At which order in the interaction does each density-matrix bound fail? Carbonyl selenide (OCSe), (12e, 10o)

The model geometry is linear, with these bond lengths in Å: C–O 1.15; C–Se 1.71. H is the Coulomb Hamiltonian of 12 electrons in the 10 active orbitals of a ¹A₁ CASSCF/cc-pVDZ solution, with 18 inner orbitals (11 a₁, 1 a₂, 3 b₁, 3 b₂) kept full. The orbitals listed are the canonical Hartree–Fock orbitals of this H. This finite model is defined by its integrals in double precision, and its lower bounds say nothing about the continuum.

Orbitals (C2v labels; main atomic weights):
1 (a₁): σ(C–O); O 2p 62%, C 2s 22%
2 (a₁): σ(C–Se); Se 4p 41%, C 2p 29%
3 (b₁), 4 (b₂): π(C–O); O 2p 65%, C 2p 32%
5 (b₁), 6 (b₂): π on Se; Se 4p 82%, O 2p 11%
7 (b₁), 8 (b₂): π*(C–O, C–Se); C 2p 60%, O 2p 22%
9 (a₁): σ*(C–Se); Se 4p 50%, C 2s 32%
10 (a₁): σ*(C–O); C 2p 35%, O 2p 19%, O 2s 15%, non-valence 13%

The determinant Φ with occupations |2222220000⟩ lies at −2512.5594 hartree. E is H's lowest singlet eigenvalue, in millihartree (mEh) from there, and −E will be called the correlation energy. Now let F be Φ's Fock operator and H(λ) = F + λ(H − F), with integrals again in double precision. E(λ) is its lowest singlet eigenvalue minus ⟨Φ|H(λ)|Φ⟩. How do the lower bounds on E(λ)/λ² depend on λ?

Energy bounds are rounded outwards (lower ones down, upper ones up). The gaps and percentages that follow come from the printed numbers.

⟨H⟩ is linear in the one- and two-electron density matrices (the moments), so its minimum under conditions that every state obeys is a lower bound, here certified in interval arithmetic. The minimizing moments are called the optimum. With annihilators a, occupations n = a†a and their total N, ⟨B†B⟩ ≥ 0 for any linear combination B of monomials aa (D), a†a† (Q) or a†a (G). For aaa (T1) or a†aa (T2), the three-electron terms cancel in ⟨B†B + BB†⟩ ≥ 0. The moments are spin-invariant, and obey the sum rules ⟨X(N − 12)⟩ = ⟨XS_z⟩ = 0 for X = 1 or a†a.

The orbital energies are −1077, −708, −660, −660, −379, −379, 249, 249, 357, 1087 mEh. As λ → 0, E/λ² tends to the MP2 energy. In it, moving electrons i,j → a,b gives −c(x² + y² − xy)/Δ, with the repulsion integrals x = (i,a|j,b) and y = (i,b|j,a), the rise Δ in orbital energies, and c = 1, 2 or 4 orderings of the indices. The largest terms are:
3,4 → 7,8: (3,7|4,8) = 116 and (3,8|4,7) = 14, so −4×(116² + 14² − 116×14)/1818 = −26.5
1,3 → 7,10: (1,7|3,10) = −23 and (1,10|3,7) = −116, so −4×(23² + 116² − 23×116)/3073 = −14.7
1,4 → 8,10: (1,8|4,10) = −23 and (1,10|4,8) = −116, so −4×(23² + 116² − 23×116)/3073 = −14.7
3,3 → 7,7: (3,7|3,7) = 144, so −144²/1818 = −11.4
4,4 → 8,8: (4,8|4,8) = 144, so −144²/1818 = −11.4
5,6 → 7,8: (5,7|6,8) = 53 and (5,8|6,7) = 5, so −4×(53² + 5² − 53×5)/1256 = −8.2
2,5 → 7,9: (2,7|5,9) = −3 and (2,9|5,7) = −56, so −4×(3² + 56² − 3×56)/1693 = −7.0
From unrounded integrals, all terms add up to −154.29 (uncertified).

Bounds on E/λ², from above by the numerically exact full-CI state Ψ, with each gap as a share of that correlation energy. Pauli caps each spin orbital at one electron, and – was not solved.
λ | weight of Φ | upper | D+Pauli | DQ | DG | DQG | DQG+T1 | DQG+T1+T2
1/32 | 0.99993 | −154.12 | −259647 (168371%) | −890 (477%) | −179.6 (17%) | −164.05 (6.4%) | −158.23 (2.7%) | –
1/16 | 0.99971 | −153.98 | −131762 (85471%) | −888 (477%) | −179.8 (17%) | −164.04 (6.5%) | −158.15 (2.7%) | –
1/8 | 0.9988 | −153.7856 | −67679 (43909%) | −885 (475%) | −180.3 (17%) | −164.13 (6.7%) | −158.09 (2.8%) | −153.7912 (0.0036%)
1/4 | 0.9953 | −153.6753 | −35401 (22936%) | −884 (475%) | −181.7 (18%) | −164.76 (7.2%) | −158.43 (3.1%) | −153.7046 (0.019%)
1/2 | 0.9807 | −154.5366 | −18910 (12137%) | −900 (482%) | −186.0 (20%) | −167.68 (8.5%) | −160.80 (4.1%) | −154.7045 (0.11%)
1 | 0.912 | −160.748 | −10258 (6281%) | −1070 (566%) | −202.2 (26%) | −180.9 (13%) | −172.74 (7.5%) | −161.893 (0.71%)
2 | 0.328 | −209.6 | −5605 (2574%) | −1659 (692%) | −302.9 (45%) | −259.7 (24%) | −249.7 (19%) | −230.3 (9.9%)
−1/2 | 0.9784 | −161.725 | −29281 (18005%) | −1119 (592%) | −188.9 (17%) | −176.02 (8.8%) | −168.67 (4.3%) | −161.967 (0.15%)
−1 | 0.855 | −189.01 | −16101 (8419%) | −2543 (1245%) | −245.8 (30%) | −230.5 (22%) | −212.7 (13%) | −192.16 (1.7%)
seconds at λ = 1 | – | – | 0.4 | 0.4 | 0.6 | 0.8 | 1.9 | 15

If a gap in E goes as λᵖ, then doubling λ multiplies the gap in E/λ² by 2ᵖ⁻².
conditions | λ | p
D+Pauli | 1/32 to 1/16 | 2 + log₂(131608.02/259492.88) = 1.0
DQ | 1/32 to 1/16 | 2 + log₂(734.02/735.88) = 2.0
DG | 1/32 to 1/16 | 2 + log₂(25.82/25.48) = 2.0
DQG | 1/32 to 1/16 | 2 + log₂(10.06/9.93) = 2.0
DQG+T1 | 1/32 to 1/16 | 2 + log₂(4.17/4.11) = 2.0
DQG+T1+T2 | 1/8 to 1/4 | 2 + log₂(0.0293/0.0056) = 4.4
To judge by these couplings: D+Pauli fails already at first order; DQ, DG, DQG and DQG+T1 get the second-order (MP2) term wrong; DQG+T1+T2 has an error that falls much faster than λ².

An eigenvalue is the least value of a condition's mean square over B with coefficients of norm 1. These are uncertified, like the moments below (– if above −10⁻⁵).
λ | 1/8 | 1/4 | 1/2 | 1 | 2 | −1/2 | −1
G at the DQ optimum | −0.042 | −0.15 | −0.51 | −1.5 | −2.9 | −0.61 | −2.2
T1 at the DQG optimum | −0.00006 | −0.00024 | −0.0011 | −0.0069 | −0.066 | −0.0015 | −0.012
T2 at the DQG optimum | −0.00010 | −0.00042 | −0.0018 | −0.010 | −0.11 | −0.0030 | −0.025

At λ = 1/4, the DQ optimum violates G, for example on orbital 2 [σ(C–Se)]. For B = a†₂↑a₂↓, B†B = (1−n₂↑)n₂↓ = n₂↓ − n₂↑n₂↓ has the rounded mean 0.000 in Ψ, but −0.003 in that optimum.

At λ = 1/4, the DQG optimum violates T1, for example on orbitals 1 [σ(C–O)], 2 [σ(C–Se)] and 10 [σ*(C–O)]. For B = a₁₀↑a₂↑a₁↑ (braces are anticommutators), {B†, B} = n₁↑n₂↑n₁₀↑ + (1−n₁↑)(1−n₂↑)(1−n₁₀↑) = 1 − n₁↑ − n₂↑ − n₁₀↑ + n₁↑n₂↑ + n₁↑n₁₀↑ + n₂↑n₁₀↑ has the mean 0.00002 in Ψ, but −0.00007 in that optimum.

At λ = 1/4, the DQG optimum violates T2, for example on orbitals 1 [σ(C–O)], 2 [σ(C–Se)], 9 [σ*(C–Se)] and 10 [σ*(C–O)]. Take B₁ = a†₂↓a₁₀↑a₉↑, B₂ = a†₉↓a₁₀↑a₂↑ and B₃ = a†₉↓a₁₀↑a₁↑.
rounded mean of | Ψ | DQG
{B₁†, B₁} = (1−n₂↓)n₉↑n₁₀↑ + n₂↓(1−n₉↑)(1−n₁₀↑) = n₂↓ − n₂↓n₉↑ − n₂↓n₁₀↑ + n₉↑n₁₀↑ | 0.99828 | 0.99856
{B₂†, B₂} = n₂↑(1−n₉↓)n₁₀↑ + (1−n₂↑)n₉↓(1−n₁₀↑) | 0.00061 | 0.00057
{B₃†, B₃} = n₁↑(1−n₉↓)n₁₀↑ + (1−n₁↑)n₉↓(1−n₁₀↑) | 0.00015 | 0.00008
{B₁†, B₂} = −[n₁₀↑ + (1−n₁₀↑)]a†₉↑a†₉↓a₂↓a₂↑ = −a†₉↑a†₉↓a₂↓a₂↑ | 0.01332 | 0.01571
{B₁†, B₃} = −[n₁₀↑ + (1−n₁₀↑)]a†₉↑a†₉↓a₂↓a₁↑ = −a†₉↑a†₉↓a₂↓a₁↑ | −0.00177 | 0.00101
{B₂†, B₃} = [(1−n₉↓)n₁₀↑ − n₉↓(1−n₁₀↑)]a†₂↑a₁↑ = −(n₉↓ − n₁₀↑)a†₂↑a₁↑ | −0.00024 | −0.00025
For B = B₁ − 36B₂ − 55B₃, the last column gives ⟨B†B + BB†⟩ = 0.99856 + 1296×0.00057 + 3025×0.00008 − 72×0.01571 − 110×0.00101 − 3960×0.00025 = −0.25294, against 0.52785 in Ψ.

At λ = 2, the DQ optimum violates G, for example on orbitals 1 [σ(C–O)], 6 [π on Se] and 10 [σ*(C–O)]. Take B₁ = a†₆↑a₁↓ and B₂ = a†₆↑a₁₀↓.
rounded mean of | Ψ | DQ
B₁†B₁ = n₁↓(1−n₆↑) = n₁↓ − n₁↓n₆↑ | 0.121 | −0.009
B₂†B₂ = (1−n₆↑)n₁₀↓ = n₁₀↓ − n₆↑n₁₀↓ | 0.008 | −0.088
B₁†B₂ = (1 − n₆↑)a†₁↓a₁₀↓ | −0.007 | −0.308
The last column's −0.088 for B₂ is already impossible, and the cross term makes it worse. For B = B₁ + B₂, ⟨B†B⟩ = −0.009 − 0.088 − 2×0.308 = −0.713, against 0.115 in Ψ.

At λ = −1, the DG optimum violates Q, for example on orbitals 2 [σ(C–Se)] and 9 [σ*(C–Se)]. For B = a†₂↑a†₉↑, B†B = (1−n₂↑)(1−n₉↑) = 1 − n₂↑ − n₉↑ + n₂↑n₉↑ has the mean 0.004 in Ψ, but −0.004 in that optimum.

The DQ gap is 22 times the DG gap with repulsion (λ = 1), and 41 times it with attraction (λ = −1).